Moments of a positive wave function for a sextic potential in two dimensions

(a) A particle in two dimensions has H = −∇² + V with V = r⁶/4 − r⁴/2 − 6r² (ħ²/2m = 1). E₀ is its lowest energy. Enclose E₀ by the method of Handy and Bessis, with no trial state.
(b) As in (a), with V = r⁶/4 − r⁴ − 6r².

Bounds are rounded outwards (lower ones down, upper ones up). Gaps and percentages come from the rounded numbers as printed.

(a) The ground state has no node, so work among radial states. Here ∇²ψ = ψ″ + ψ′/r, with weight r.

The lowest eigenfunction ψ is positive, so μₙ = (r²ⁿ e^(r²/4 − r⁴/8), ψ) are moments of a positive measure; set μ₀ = 1. Moving H onto the test function gives Eμₙ = (H(r²ⁿ e^(r²/4 − r⁴/8)), ψ), which fixes each next moment.

Eμ₀ = −μ₀ − 17μ₁/4 gives μ₁ = (−4E − 4)/17. Now μ₁ ≥ 0, that is E ≤ −1.

Eμ₁ = −4μ₀ − 3μ₁ − 9μ₂/4 gives μ₂ = (16E² + 64E − 224)/153. By Cauchy–Schwarz, μ₀μ₂ − μ₁² ≥ 0, that is 8E² + 50E − 247 ≥ 0. Its real zeros are near −9.500 and 3.25. It is negative on [−9.4, −1], so E₀ < −9.4.

Eμ₂ = −16μ₁ − 5μ₂ − μ₃/4 gives μ₃ = (−64E³ − 576E² + 1920E + 6784)/153. By Cauchy–Schwarz, μ₁μ₃ − μ₂² ≥ 0, that is 8E⁴ + 82E³ − 177E² − 1112E − 1150 ≥ 0. Its real zeros are near −11.21955 and 4.29. It is negative on [−11.219, −9.4], so E₀ < −11.219.

Eμ₃ = −36μ₂ − 7μ₃ + 7μ₄/4 gives μ₄ = (−256E⁴ − 4096E³ − 6144E² + 90112E + 157696)/1071. By Cauchy–Schwarz, μ₂μ₄ − μ₃² ≥ 0, that is −8E⁶ − 146E⁵ − 221E⁴ + 5744E³ + 9416E² − 46984E − 87276 ≥ 0. Its real zeros are near −11.29077, −10.3, −2.78, −2.06, 3.82 and 4.32. It is negative for E ≤ −11.291, so E₀ > −11.291.

So −11.291 ≤ E₀ ≤ −11.219, a gap of 1.4% of the zero-point energy (5.14). Numerically (uncertified) E₀ ≈ −11.2751. On the same scale the lower bound misses it by 0.31%, and the upper bounds −1.000, −9.400 and −11.219 by 200%, 36% and 1.1%.

(b) The lowest eigenfunction ψ is positive, so μₙ = (r²ⁿ e^(r²/2 − r⁴/8), ψ) are moments of a positive measure; set μ₀ = 1. Moving H onto the test function gives Eμₙ = (H(r²ⁿ e^(r²/2 − r⁴/8)), ψ), which fixes each next moment.

Eμ₀ = −2μ₀ − 5μ₁ gives μ₁ = (−E − 2)/5. Now μ₁ ≥ 0, that is E ≤ −2.

Eμ₁ = −4μ₀ − 6μ₁ − 3μ₂ gives μ₂ = (E² + 8E − 8)/15. By Cauchy–Schwarz, μ₀μ₂ − μ₁² ≥ 0, that is E² + 14E − 26 ≥ 0. Its real zeros are near −15.660 and 1.66. It is negative on [−15.6, −2], so E₀ < −15.6.

Eμ₂ = −16μ₁ − 10μ₂ − μ₃ gives μ₃ = (−E³ − 18E² − 24E + 176)/15. By Cauchy–Schwarz, μ₁μ₃ − μ₂² ≥ 0, that is E⁴ + 22E³ + 66E² − 128E − 560 ≥ 0. Its real zeros are near −18.0446 and 2.62. It is negative on [−18.04, −15.6], so E₀ < −18.04.

Eμ₃ = −36μ₂ − 14μ₃ + μ₄ gives μ₄ = (−E⁴ − 32E³ − 240E² + 128E + 2176)/15. By Cauchy–Schwarz, μ₂μ₄ − μ₃² ≥ 0, that is −E⁶ − 38E⁵ − 430E⁴ − 1024E³ + 5440E² + 12416E − 24192 ≥ 0. Its real zeros are near −18.44823, −13.2, −6.75, −3.74, 1.45 and 2.71. It is negative for E ≤ −18.449, so E₀ > −18.449.

So −18.449 ≤ E₀ ≤ −18.040, a gap of 6.7% of the zero-point energy (6.08). Numerically (uncertified) E₀ ≈ −18.3883. On the same scale the lower bound misses it by 1.0%, and the upper bounds −2.000, −15.600 and −18.040 by 270%, 46% and 5.7%.